Classical Heisenberg spins on the Cairo pentagonal lattice, with J₁, J₂, J₃ and J₆

The infinite Cairo pentagonal lattice has sites (0,0), (4,4) of type A and (1,−3), (−3,−1), (3,1), (−1,3) of type B, repeated with periods (8,0) and (0,8), with metric R² = x² + y². Each site has a classical unit vector S in three dimensions, and H = Σ J Sᵢ·Sⱼ, counting each pair once, with couplings labelled by symmetry class.

class | R² | example | pairs per site
1 | 8 | (5,−1) to (3,1), B–B | 1/3
2 | 10 | (0,0) to (3,1), A–B | 4/3
3 | 20 | (3,1) to (−1,3), B–B | 4/3
6 | 40 | (−3,−1) to (3,1), B–B | 2/3

Bound the ground-state energy per site, E₀, for (J₁, J₂, J₃, J₆) = (10, 8, 1, 2), (4, 2, −2, 1), (−6, −1, −1, 2) and (20, 5, −13, 19).

Decimal bounds are rounded outwards (lower ones down, upper ones up). Gaps come from the printed bounds.

The Luttinger–Tisza method relaxes |S| = 1 on every site to ⟨|S|²⟩ = 1 on average. The energy is then a quadratic form in Fourier modes, so E₀ ≥ min λ(k), where λ is the lowest eigenvalue of Λ = ½ Σ J e^(ik·r), summed over the separations r from one sublattice to another. Here k·r = ux + vy, and the sublattices are those of (0,0), (4,4), (3,1), (1,−3), (−1,3) and (−3,−1). The nonzero upper entries are
Λ₁₃ = (1/2)J₂ e^(i(3u+v))
Λ₁₄ = (1/2)J₂ e^(i(u−3v))
Λ₁₅ = (1/2)J₂ e^(i(−u+3v))
Λ₁₆ = (1/2)J₂ e^(i(−3u−v))
Λ₂₃ = (1/2)J₂ e^(i(−u−3v))
Λ₂₄ = (1/2)J₂ e^(i(−3u+v))
Λ₂₅ = (1/2)J₂ e^(i(3u−v))
Λ₂₆ = (1/2)J₂ e^(i(u+3v))
Λ₃₄ = Λ₅₆ = (1/2)J₃(e^(i(−2u+4v)) + e^(i(−2u−4v)))
Λ₃₅ = Λ₄₆ = (1/2)J₃(e^(i(4u+2v)) + e^(i(−4u+2v)))
Λ₃₆ = (1/2)J₁ e^(i(2u−2v)) + (1/2)J₆(e^(i(2u+6v)) + e^(i(−6u−2v)))
Λ₄₅ = (1/2)J₁ e^(i(−2u−2v)) + (1/2)J₆(e^(i(6u−2v)) + e^(i(−2u+6v)))

Symmetric points of the zone, with some exact eigenvalues, are:
k₁ = (0°, 0°): (−J₁ − 2J₆)/2 (×2), (J₁ − 4J₃ + 2J₆)/2, 0, and two more
k₂ = (22.5°, 0°)
k₃ = (22.5°, 22.5°): (J₁ − 2J₆)/2 (×2), and four more

For (10, 8, 1, 2), in terms of each class's mean C = ⟨Sᵢ·Sⱼ⟩, the energy per site is E = (10/3)C₁ + (32/3)C₂ + (4/3)C₃ + (4/3)C₆ ≥ −50/3. A squared sum of the spins a, b, c, … of a cluster is never negative, and averaging it over the cluster's symmetry images constrains these means. Brackets give the classes of its pairs. Elaborate squares can do better than simple ones, but are listed only where they match the best bound from λ.
On the triangle a (3,1), b (−1,3), c (1,5) [bc in class 1; ab, ac in 3], L₁ = ⟨|b + c − a|²⟩ = 3 + 2C₁ − 4C₃ ≥ 0.
On the 5-site cluster a (1,−3), b (−5,1), c (3,1), d (−1,3), e (1,5) [de in 1; ac, bd, cd, ce in 3; ad in 6; ab, be in a further class 7, with R² = 52; ae, bc in a further class 9, with R² = 64], ⟨|2d + e − a − b − c|²⟩ = 8 + 4C₁ − 8C₃ − 4C₆, so L₂ = 2 + C₁ − 2C₃ − C₆ ≥ 0.
On a (1,−3), b (0,0), c (3,1), d (−1,3) [ab, bc, bd in 2; ac, cd in 3; ad in 6], L₃ = ⟨|a + 2b + c + d|²⟩ = 7 + 12C₂ + 4C₃ + 2C₆ ≥ 0. So E + 31/3 = (1/3)L₁ + (4/9)L₂ + (8/9)L₃ + (20/9)(1 + C₁) ≥ 0.
In floating point, λ = −7.6758, −9.1090, −9.6394 at the symmetric points. The least found is −9.6394, at k₃. A grid of N steps along each reciprocal period misses at most B(2π/N)²/8, where B sums bounds on Λ's second derivatives in those phases. With B = 15/4, the grids N = 8, 64, 8192 (refined only where needed, in interval arithmetic) each have the least λ = −9.6394, and so prove E₀ ≥ −9.93, −9.6440, −9.6395, in 0.5 s.
Lyons and Kaplan fix ⟨|S|²⟩ on each type of site, so a shift of Λ’s diagonal that sums to zero costs unit spins nothing. Adding 16/9 on A and −8/9 on B lifts the least λ to −9.5425, at k₃. With B = 15/4, the grid N = 8192 has the least λ = −9.54247, and so proves E₀ ≥ −9.5425, in 0.1 s.
Coplanar spins at azimuth k·r + φ on the site at r (one φ for each sublattice), with k = (22.5°, 22.5°), φ = (0°, −90°, 135°, 180°, 90°, −45°), all at polar angle 90° (as whenever none is given), have C = (−1, −0.7071, 0, 1) and E ≤ −9.5424. So −9.5425 ≤ E₀ ≤ −9.5424. Relative to the size of the upper bound, the gaps were 75% (bonds), 8.3% (squares), 1.0% (Luttinger–Tisza) and 0.0010% (Lyons–Kaplan, all from the grid and rounding).

For (4, 2, −2, 1), E = (4/3)C₁ + (8/3)C₂ − (8/3)C₃ + (2/3)C₆ ≥ −22/3.
On (−3,−1), (0,0), (3,1) [ab, bc in 2; ac in 6], ⟨|a + 2b + c|²⟩ = 6 + 8C₂ + 2C₆, so L₄ = 3 + 4C₂ + C₆ ≥ 0. So E + 4 = (2/3)L₁ + (2/3)L₄ ≥ 0.
Here λ = −3.3723, −3.7588, −2.5616 at the symmetric points. The least found is −3.9311, at k = (8.4°, 8.4°). With B = 39/16, the grids N = 8, 64, 8192 have the least λ = −3.9269, −3.9310, −3.93105, and so prove E₀ ≥ −4.12, −3.9340, −3.9311, in 0.2 s. The eigenvector there would need |S|² = (0.69, 0.69, 0.56, 1.75, 1.75, 0.56) on the sublattices.
Adding −5/7 on A and 5/14 on B lifts the least λ to −3.8727, at k = (8.3°, 8.3°). With B = 39/16, the grid N = 8192 has the least λ = −3.87267, and so proves E₀ ≥ −3.8727, in 0.4 s. The eigenvector there would need |S|² = (1.00, 1.00, 0.55, 1.45, 1.45, 0.55) on the sublattices.
Coplanar spins with k = (0°, 13.3°), φ = (0°, 0°, −140.2°, −140.2°, 140.2°, 140.2°) have C = (−0.2790, −0.8002, 0.6004, 0.3605) and E ≤ −3.8666. So −3.8727 ≤ E₀ ≤ −3.8666. The gaps were 90% (bonds), 3.5% (squares), 1.7% (Luttinger–Tisza) and 0.16% (Lyons–Kaplan).

For (−6, −1, −1, 2), E = −2C₁ − (4/3)C₂ − (4/3)C₃ + (4/3)C₆ ≥ −6.
On the sites of L₄, L₅ = ⟨|a − b + c|²⟩ = 3 − 4C₂ + 2C₆ ≥ 0.
On the square a (1,−3), b (−3,−1), c (3,1), d (−1,3) [ab, ac, bd, cd in 3; ad, bc in 6], ⟨|a − b − c + d|²⟩ = 4 − 8C₃ + 4C₆, so L₆ = 1 − 2C₃ + C₆ ≥ 0. So E + 11/3 = (1/3)L₅ + (2/3)L₆ + 2(1 − C₁) ≥ 0.
Here λ = −3.5616, −3.3612, −5 at the symmetric points. The least found is −5, at k₃. That is weaker than the bound so far.
Adding −8/3 on A and 4/3 on B lifts the least λ to −11/3, at k₁ and k₃.
Coplanar spins with k = (15°, 60°), φ = (0°, 180°, −45°, 105°, −105°, 45°) have C = (1, 1/2, 1/4, −1/2) and E = −11/3. So E₀ = −11/3. The gaps were 64% (bonds) and 0 (squares).

For (20, 5, −13, 19), E = (20/3)C₁ + (20/3)C₂ − (52/3)C₃ + (38/3)C₆ ≥ −130/3.
On the sites of L₄, L₇ = ⟨|a + b + c|²⟩ = 3 + 4C₂ + 2C₆ ≥ 0. So E + 21 = (26/3)L₆ + (5/3)L₇ + (20/3)(1 + C₁) + (2/3)(1 + C₆) ≥ 0.
Here λ = −29, −17.6745, −9 at the symmetric points. The least found is −29, at k₁. That is weaker than the bound so far.
Adding −160/9 on A and 80/9 on B lifts the least λ to −20.1297, at k = (2.8°, 2.8°). With B = 705/32, the grid N = 8192 has the least λ = −20.1297, and so proves E₀ ≥ −20.1298, in 0.3 s.
Coplanar spins with k = (0°, 1.3°), φ = (0°, 0°, −99.3°, −99.3°, 99.3°, 99.3°) have C = (−0.96126, −0.18376, 0.03178, −0.92849) and E ≤ −19.9451. Noncoplanar spins with k = (3.6°, 3.6°), φ = (180°, 180°, 0°, 82.1°, −82.1°, 0°) and polar angles (90°, 90°, 168.1°, 90°, 90°, 11.9°) have C = (−0.957331, −0.230115, 0.052029, −0.892247) and E ≤ −20.1199. So −20.1298 ≤ E₀ ≤ −20.1199. The gaps were 115% (bonds), 4.4% (squares) and 0.049% (Lyons–Kaplan).